Which solvable potential comes closest to the soft-core Coulomb potential?

In the continuum in three dimensions, H = −½∇² + V(r) in atomic units, with V(r) = −1/√(r² + 900). With n radial nodes, bound the levels (n = 0, ℓ = 1), (n = 1, ℓ = 0), (n = 1, ℓ = 1) and (n = 2, ℓ = 0) by pointwise comparison with solvable potentials. Errors, in brackets, are relative to the binding energy.

Bounds are rounded outwards (lower ones down, upper ones up). Errors and the gap come from the printed numbers.

Let U be V plus the centrifugal term. If U − W ≥ c everywhere, min–max puts each level above c plus W's level, and U − W ≤ c puts it below. Each c is proved in interval arithmetic, for rounded parameters. Only some of the forms tried are listed. On each side the last is the best, leaving aside any that barely improves on a simpler one. Errors are measured from the middle of the node count's interval.

For n = 0, ℓ = 1, U = −1/√(r² + 900) + 1/r², and a validated node count gives −0.0212329 < E < −0.0212328.
- The Coulomb form, W = ½[s(s − 1)/r² − b/r], has the level ½[−b²/(2n + 2s)²]. With s = 2 and b = 0.383: W = 1/r² − 0.1915/r and U − W ≥ −0.01819, tightest at r ≈ 21. Adding ½[−(0.383/4)²] ≈ −0.00458 gives E ≥ −0.0228 (7.4%).
- The Pöschl–Teller form, W = ½[α²s(s − 1)/sinh²(αr) − α²b(b + 1) sech²(αr)], has the level ½[−α²(b − s − 2n)²] if b > s + 2n. With α = 0.029, s = 1.98 and b = 6.22: W = 0.0008159382/sinh²(0.029r) − 0.0188839822 sech²(0.029r) and U − W ≥ −0.0137092, tightest at r ≈ 13 and 31. Adding ½[−(0.029·4.24)²] ≈ −0.0075596 gives E ≥ −0.021269 (0.17%).
- From below, the search found no gain from moving s away from 2 in the Coulomb form.
- The oscillator form, W = ½[s(s − 1)/r² + b²r²], has the level ½[b(4n + 2s + 1)]. With s = 2 and b = 0.00416: W = 1/r² + 0.0000086528r² and U − W ≤ −0.031011, tightest at r ≈ 24. Adding ½[0.00416·5] ≈ 0.010400 gives E ≤ −0.02061 (2.9%).
- Pöschl–Teller, with α = 0.019, s = 2 and b = 12.8: W = 0.000361/sinh²(0.019r) − 0.03188352 sech²(0.019r) and U − W ≤ 0.000162, tightest at r ≈ 24. Adding ½[−(0.019·10.8)²] ≈ −0.021054 gives E ≤ −0.02089 (1.6%).
- The trigonometric Rosen–Morse form, W = ½[s(s − 1)α²/sin²(αr) − bα cot(αr)], has the level ½[−b²/(2n + 2s)² + α²(n + s)²] inside a wall at π/α. With α = 0.039, s = 2.77 and b = 0.507: W = 0.00372865545/sin²(0.039r) − 0.0098865 cot(0.039r) and U − W ≤ −0.022659, tightest at r ≈ 14 and 32. Adding ½[0.10803² − (0.507/5.54)²] ≈ 0.001648 gives E ≤ −0.02101 (1.0%).
The gap is 1.2%. This is how far the two best curves lie from U:
r | 9.5 | 16 | 24 | 33 | 44
probability inside r | 2% | 16% | 52% | 84% | 98%
Pöschl–Teller, below | 0.000049 | 0.000012 | 0.000024 | 0.000004 | 0.000215
trigonometric Rosen–Morse, above | 0.001027 | 0.000037 | 0.000104 | 0.000007 | 0.000856

For n = 1, ℓ = 0, U = −1/√(r² + 900), and a validated node count gives −0.0182429 < E < −0.0182428.
- Coulomb, with s = 1 and b = 0.382: W = −0.191/r and U − W ≥ −0.01822, tightest at r ≈ 21. Adding ½[−(0.382/4)²] ≈ −0.00456 gives E ≥ −0.0228 (25%).
- Pöschl–Teller, with α = 0.028, s = 0.99 and b = 6.68: W = −0.0000038808/sinh²(0.028r) − 0.0201105408 sech²(0.028r) and U − W ≥ −0.0130049, tightest at r ≈ 6.9 and 39. Adding ½[−(0.028·3.69)²] ≈ −0.0053375 gives E ≥ −0.018343 (0.55%).
- Oscillator, with s = 1 and b = 0.00349: W = 0.00000609005r² and U − W ≤ −0.02903, tightest at r ≈ 31. Adding ½[0.00349·7] ≈ 0.01222 gives E ≤ −0.0168 (7.9%).
- Trigonometric Rosen–Morse, with α = 0.041, s = 1.79 and b = 0.364: W = 0.00118855105/sin²(0.041r) − 0.007462 cot(0.041r) and U − W ≤ −0.02171, tightest at r ≈ 8.3 and 40. Adding ½[0.11439² − (0.364/5.58)²] ≈ 0.004415 gives E ≤ −0.01729 (5.2%).
- Pöschl–Teller, with α = 0.017, s = 1 and b = 14: W = −0.030345 sech²(0.017r) and U − W ≤ 0.000084, tightest at r ≈ 31 and ∞. Adding ½[−(0.017·11)²] ≈ −0.017485 gives E ≤ −0.01740 (4.6%).

For n = 1, ℓ = 1, U = −1/√(r² + 900) + 1/r², and a validated node count gives −0.015384 < E < −0.015383.
- Coulomb, with s = 2 and b = 0.64: W = 1/r² − 0.32/r and U − W ≥ −0.01295, tightest at r ≈ 28. Adding ½[−(0.64/6)²] ≈ −0.00569 gives E ≥ −0.0187 (22%).
- Pöschl–Teller, with α = 0.025, s = 1.94 and b = 7.67: W = 0.000569875/sinh²(0.025r) − 0.02078090625 sech²(0.025r) and U − W ≥ −0.011146, tightest at r ≈ 13 and 49. Adding ½[−(0.025·3.73)²] ≈ −0.004348 gives E ≥ −0.01550 (0.76%).
- Kratzer, with s = 5.24 and b = 2.09: W = 11.1088/r² − 1.045/r and U − W ≤ 0.00007, tightest at r ≈ 27 and 370. Adding ½[−(2.09/12.48)²] ≈ −0.01402 gives E ≤ −0.0139 (9.6%).
- Pöschl–Teller, with α = 0.016, s = 2 and b = 14.6: W = 0.000256/sinh²(0.016r) − 0.02915328 sech²(0.016r) and U − W ≤ 0.00002, tightest at r ≈ 36 and ∞. Adding ½[−(0.016·10.6)²] ≈ −0.01438 gives E ≤ −0.0143 (7.0%).
- Trigonometric Rosen–Morse, with α = 0.026, s = 3.1 and b = 0.765: W = 0.00220038/sin²(0.026r) − 0.009945 cot(0.026r) and U − W ≤ −0.016352, tightest at r ≈ 14 and 48. Adding ½[0.1066² − (0.765/8.2)²] ≈ 0.001330 gives E ≤ −0.01502 (2.4%).

For n = 2, ℓ = 0, U = −1/√(r² + 900), and a validated node count gives −0.013416 < E < −0.013415.
- Coulomb, with s = 1 and b = 0.636: W = −0.318/r and U − W ≥ −0.01302, tightest at r ≈ 28. Adding ½[−(0.636/6)²] ≈ −0.00562 gives E ≥ −0.0187 (39%).
- Pöschl–Teller, with α = 0.025, s = 0.99 and b = 7.92: W = −0.00000309375/sinh²(0.025r) − 0.022077 sech²(0.025r) and U − W ≥ −0.010977, tightest at r ≈ 5.9 and 54. Adding ½[−(0.025·2.93)²] ≈ −0.002683 gives E ≥ −0.01366 (1.8%).
- Oscillator, with s = 1 and b = 0.00229: W = 0.00000262205r² and U − W ≤ −0.0237, tightest at r ≈ 49. Adding ½[0.00229·11] ≈ 0.01260 gives E ≤ −0.0111 (17%).
- Pöschl–Teller, with α = 0.014, s = 1 and b = 16.1: W = −0.02698038 sech²(0.014r) and U − W ≤ 0.0001, tightest at r ≈ 44 and ∞. Adding ½[−(0.014·11.1)²] ≈ −0.01207 gives E ≤ −0.0119 (11%).
- Trigonometric Rosen–Morse, with α = 0.025, s = 2.27 and b = 0.635: W = 0.00090090625/sin²(0.025r) − 0.0079375 cot(0.025r) and U − W ≤ −0.01524, tightest at r ≈ 9.8 and 61. Adding ½[0.10675² − (0.635/8.54)²] ≈ 0.00293 gives E ≤ −0.0123 (8.3%).

By these comparisons, the step from (n = 0, ℓ = 1) up to (n = 1, ℓ = 0) is between 0.0026 and 0.0039, which proves their order.